Extended Bose–Hubbard model on the breathing pyrochlore lattice at filling 1

Each site of the infinite breathing pyrochlore lattice (up and down tetrahedra share corners) holds any number of bosons, n = b†b. A site has 3 up bonds and 3 down bonds.
H = −Σ_up K_ij − 2 Σ_down K_ij + (3/2) Σ_up n_i n_j + 3 Σ_down n_i n_j + Σ u_i, with K_ij = b_i†b_j + h.c. and u = 6n(n − 1).
Bound e, the lowest energy per site at mean density ⟨n⟩ = 1.

Bounds and percentage ranges are rounded outwards (lower ends down, upper ends up). Gaps and other percentages come from the printed numbers.

Anderson's bound writes H as a sum of overlapping cluster Hamiltonians h, each at least its lowest level. A chemical potential handles the density: replacing u by v = u − 4n shifts e by −4. Each h conserves N = Σ n, so small N can be diagonalized (levels at or near the minimum are rounded down, to certified floors). For the tail of large N, h is bounded by a sum of one-site floors, since ±K_ij ≤ n_i + n_j, and n_i n_j ≥ 0.
An up bond has h = −K₁₂ + (3/2)n₁n₂ + (1/9)(v₁ + v₂). On |1, 1⟩, |2, 0⟩ (symmetrized) it is [11/18, −2; −2, 4/9]. For N = 0…5 the lowest levels are 0, −1.444, −1.474, −0.089, 2.711, 6.925. For whole n the floor is (2/3)n² − (19/9)n ≥ 2n − 19/3 on each end, so h ≥ 2N − 38/3, which is at least −0.6667 from N = 6 on.
A down bond has 2 times the h of an up bond.
So e ≥ 4 + 3/2 × (−1.474) + 3/2 × (−2.948) ≥ −2.633.

For the star of bonds around a site, let h be 0.56u − 6.53n at the centre, plus the mean of 0.17u − 2.06n − 1.5K + 2.25n n_centre over its 3 up neighbours, plus the mean of 0.27u − 3.65n − 3K + 4.5n n_centre over its 3 down neighbours. For N = 0…10 the lowest levels are 0, −7.152, −9.59, −10.532, −11.016, −11.275, −11.39, −11.3919, −11.287, −11.075, −10.759, and none is below −10.342 from there to N = 32. For whole n the floor is 3.36n² − 14.39n ≥ 2.2n − 19.74 on the centre, 0.34n² − (229/150)n ≥ 2.2n − 152/15 on each of 3 tips and 0.54n² − (827/300)n ≥ 2.2n − 677/60 on each of 3 tips, so h ≥ 2.2N − 83.99, which is at least −11.39 from N = 33 on. The stars add up to H with u replaced by u − 12.24n, so e ≥ 12.24 − 11.3919 ≥ 0.848.

Trial states bound e from above. The best Gutzwiller product of one-site states that was found has probabilities P(0), P(1), … ≈ 0.239, 0.545, 0.195, 0.020, 0.001, <0.001, … with |⟨b⟩| = 0.94. From its unrounded amplitudes, on-site energy 3.1431, neighbours' interaction 6.75 and hopping −7.9508 give e ≤ 1.943. Products of clusters of 2 sites, holding 1/3 of the down bonds, give 1.803. Those of 3 sites, holding 1/6 of the up bonds and 1/2 of the down bonds, give 1.703. Those of 4 sites, holding all the down bonds, give 1.450.

In the table, a cluster's bonds first have equal weights within a class, each with its share of its ends. Then each u, n, K_ij and n_i n_j gets its own weight. The chemical potential is optimized for every entry. Sectors up to the listed N are certified one by one, on symmetric states, which hold the lowest level by Perron–Frobenius. A star's rim is the bonds among its tips. A 4-clique is four mutually bonded sites. An asterisk means that the tail's floor is reached, so a higher N could do better. Gaps from the reweighted bounds to 1.450 are relative to T = 8.06, the size of the hopping energy in the cluster product.
clusters | sites | N ≤ | states in the largest sector | e ≥ (equal) | e ≥ (reweighted) | gap | seconds
bonds | 2, 2 | 24 | 13 | −2.633 | −2.633 | 51% | 0.1
triangles | 3, 3 | 10 | 14 | −0.692 | −0.692 | 27% | 0.06
4-cliques | 4, 4 | 15 | 54 | 0.087 | 0.087 | 17% | 0.2
stars | 7 | 32 | 122584 | 0.820 | 0.849* | 7.5% | 96
stars with their rims | 7 | 26 | 43915 | 0.475* | 0.727* | 9.0% | 29

For the stars, leaving the weights of n or of u unoptimized gives 0.829 or 0.820. With all weights free, also making equivalent sites agree on every P(n) up to n = 4 gives 0.879. Thus 0.879 ≤ e ≤ 1.450, and the Gutzwiller bound is too high by 6.1% to 14% of T.

With the hopping scaled by s, using reweighted 4-cliques:
s | e ≥ | Gutzwiller e ≤ | its largest |⟨b⟩|
1/4 | 6.056 | 6.737 | 0.37
1/2 | 4.275 | 5.611 | 0.83
3/4 | 2.223 | 3.874 | 0.91
5/4 | −2.088 | −0.083 | 0.96
3/2 | −4.283 | −2.164 | 0.97
2 | −8.710 | −6.423 | 0.98
As e is concave in s, the true hopping energy at s = 1 is at least (−8.71 − 1.45)/1 = −10.16 and at most (1.45 − 6.056)/0.75 < −6.141.